Bounds on the magnetization of the Hubbard model on the diamond chain at n = 8/9

Spin-½ electrons move on an infinite one-dimensional lattice with sites A, B and C in each cell. Each cell's bonds, with the far end's cell offset in brackets, are A–B, A–C, B–A(1), C–A(1). Coordination numbers are 4 for A, and 2 for B and C.

  H = −Σ_bonds t T_ij + Σ_sites U d_i,

with T_ij = Σ_σ (c†_iσ c_jσ + h.c.), n_i = n_i↑ + n_i↓ and d_i = n_i↑ n_i↓. Here t = 1 and U = 1. There are n = 8/9 electrons per site, or 8/3 per cell. Let m be twice the total Sᶻ per site, and e(m) the lowest energy per site at that m. How large can m be in a ground state, with and without a field term −b m?

Bounds are rounded outwards (lower ones down, upper ones up), the lines' intercepts down and trial values Φ up; a tiny safety margin can shift even round values. Percentages come from the printed numbers, and the percentage of saturation is rounded up.

Lower bounds come from Anderson's argument. In a symmetry-averaged state equivalent terms have equal means, so one cell of H − μ Σ n_i − 2bSᶻ has the same mean as any cluster operator h with the same total coefficient for each type of term. That mean is at least the lowest level of h over all particle numbers. The equivalent sites are B ~ C. The coefficients are optimized on the sites A0 B0 C0 A1, and then on A0 B0 C0 A1 B1 C1 A2 B2, there with T_ij and S_i·S_j allowed on further pairs (S_i the spin at i), in 47 s a point. Sites are named by position, so B1 is site B of cell 1. Upper bounds are from matrix-product states of bond dimension up to 56. The gap between the two is given relative to the energy 1.035 that the lowest trial state gains over uncorrelated sites, filled at random so as to minimize just the on-site terms. These have energy 0.

At m = 2/9, with sites numbered from 1 as listed, the coefficients on four sites, at μ = 0.228 and b = 0.005, round to
  h = −4(T_12 + T_13 + T_24 + T_34)/4 + (d_1 + d_4)/2 + 2(d_2 + d_3)/2 − 0.228(n_1 + n_4)/2 − 0.456(n_2 + n_3)/2 − 0.01(Sᶻ_1 + Sᶻ_4)/2 − 0.02(Sᶻ_2 + Sᶻ_3)/2.
With 0, 1, 2, … electrons the lowest levels are about 0.00, −2.18, −4.177, −4.177, −4.176, −3.90, −3.37, −0.96, 1.63. The proved minimum gives e ≥ [−4.1767 + 0.228 × 8/3 + 0.005 × 2/3]/3 ≥ −1.189.

At m = 7/9, the coefficients on four sites, at μ = 0.36 and b = 2.47, round to
  h = −4(T_12 + T_13 + T_24 + T_34)/4 + (d_1 + d_4)/2 + 2(d_2 + d_3)/2 − 0.36(n_1 + n_4)/2 − 0.72(n_2 + n_3)/2 − 4.94(Sᶻ_1 + Sᶻ_4)/2 − 9.88(Sᶻ_2 + Sᶻ_3)/2.
The levels are about 0.00, −4.24, −7.07, −8.489, −8.490, −8.30, −6.75, −3.64, 0.84. The proved minimum gives e ≥ [−8.4901 + 0.36 × 8/3 + 2.47 × 7/3]/3 ≥ −0.589.

The table's other lower bounds, including all those on 8 sites, come from separate certificates that are not shown. Unless stated otherwise, what follows uses the better lower bound in each row. Full polarization is m = 8/9. Each certificate holds at every m, as a line of slope b below e(m).
m | lower bound, 4 sites | lower bound, 8 sites | upper bound | gap | the better bound's line
0 | −1.190 | −1.096 | −1.034 | 6.0% | −1.096
2/9 | −1.189 | −1.096 | −1.035 | 5.9% | −1.096
4/9 | −1.164 | −1.044 | −0.990 | 5.2% | −1.348 + 0.684m
5/9 | −1.029 | −0.938 | −0.895 | 4.2% | −1.586 + 1.165m
2/3 | −0.863 | −0.780 | −0.740 | 3.9% | −2.063 + 1.924m
7/9 | −0.589 | −0.556 | −0.536 | 1.9% | −2.172 + 2.077m
8/9 | −0.315 | −0.315 | −0.300 | 1.4% | –
At full polarization any large enough b will do, so no line is listed.

Without a field, no line may lie above a trial energy at the ground state's m. Here the state with m = 2/9 reaches −1.035, so m ≤ (−1.035 + 1.348)/0.684 ≤ 0.46. That is 52% of saturation at most. By convexity and spin reversal e(0) is the minimum, so full polarization costs at least −0.315 + 1.035 = 0.72 and at most −0.300 + 1.096 = 0.796 per site. To beat the state with m = 7/9, saturation needs b ≥ (−0.315 + 0.536)/(1/9) ≥ 1.989.

In a field, m minimizes e − bm. A line a + sm and a trial value Φ of e − bm then require a + (s − b)m ≤ Φ.
  At b = 0.4 the state with m = 4/9 reaches −1.167, so m ≥ (−1.167 + 1.096)/(0 − 0.4) ≥ 0.17 and m ≤ (−1.167 + 1.586)/(1.165 − 0.4) ≤ 0.55.
  At b = 0.8 the state with m = 4/9 reaches −1.345, so m ≥ (−1.345 + 1.096)/(0 − 0.8) ≥ 0.31 and m ≤ (−1.345 + 2.063)/(1.924 − 0.8) ≤ 0.64.
  At b = 1.2 the state with m = 5/9 reaches −1.561, so m ≥ (−1.561 + 1.348)/(0.684 − 1.2) ≥ 0.41 and m ≤ (−1.561 + 2.063)/(1.924 − 1.2) ≤ 0.70.
  At b = 1.7 the state with m = 2/3 reaches −1.873, so m ≥ (−1.873 + 1.586)/(1.165 − 1.7) ≥ 0.53 and m ≤ (−1.873 + 2.172)/(2.077 − 1.7) ≤ 0.80.

Convexity also brackets the field that holds a given m between chords (lower limits under 0.01 are left out):
  m = 2/9: b ≤ (−0.990 + 1.096)/(2/9) ≤ 0.48
  m = 4/9: b ≤ (−0.895 + 1.044)/(1/9) ≤ 1.35
  m = 5/9: b ≥ (−0.938 + 0.990)/(1/9) ≥ 0.46 and b ≤ (−0.740 + 0.938)/(1/9) ≤ 1.79
  m = 2/3: b ≥ (−0.780 + 0.895)/(1/9) ≥ 1.03 and b ≤ (−0.300 + 0.780)/(2/9) ≤ 2.16
  m = 7/9: b ≥ (−0.556 + 0.740)/(1/9) ≥ 1.65 and b ≤ (−0.300 + 0.556)/(1/9) ≤ 2.31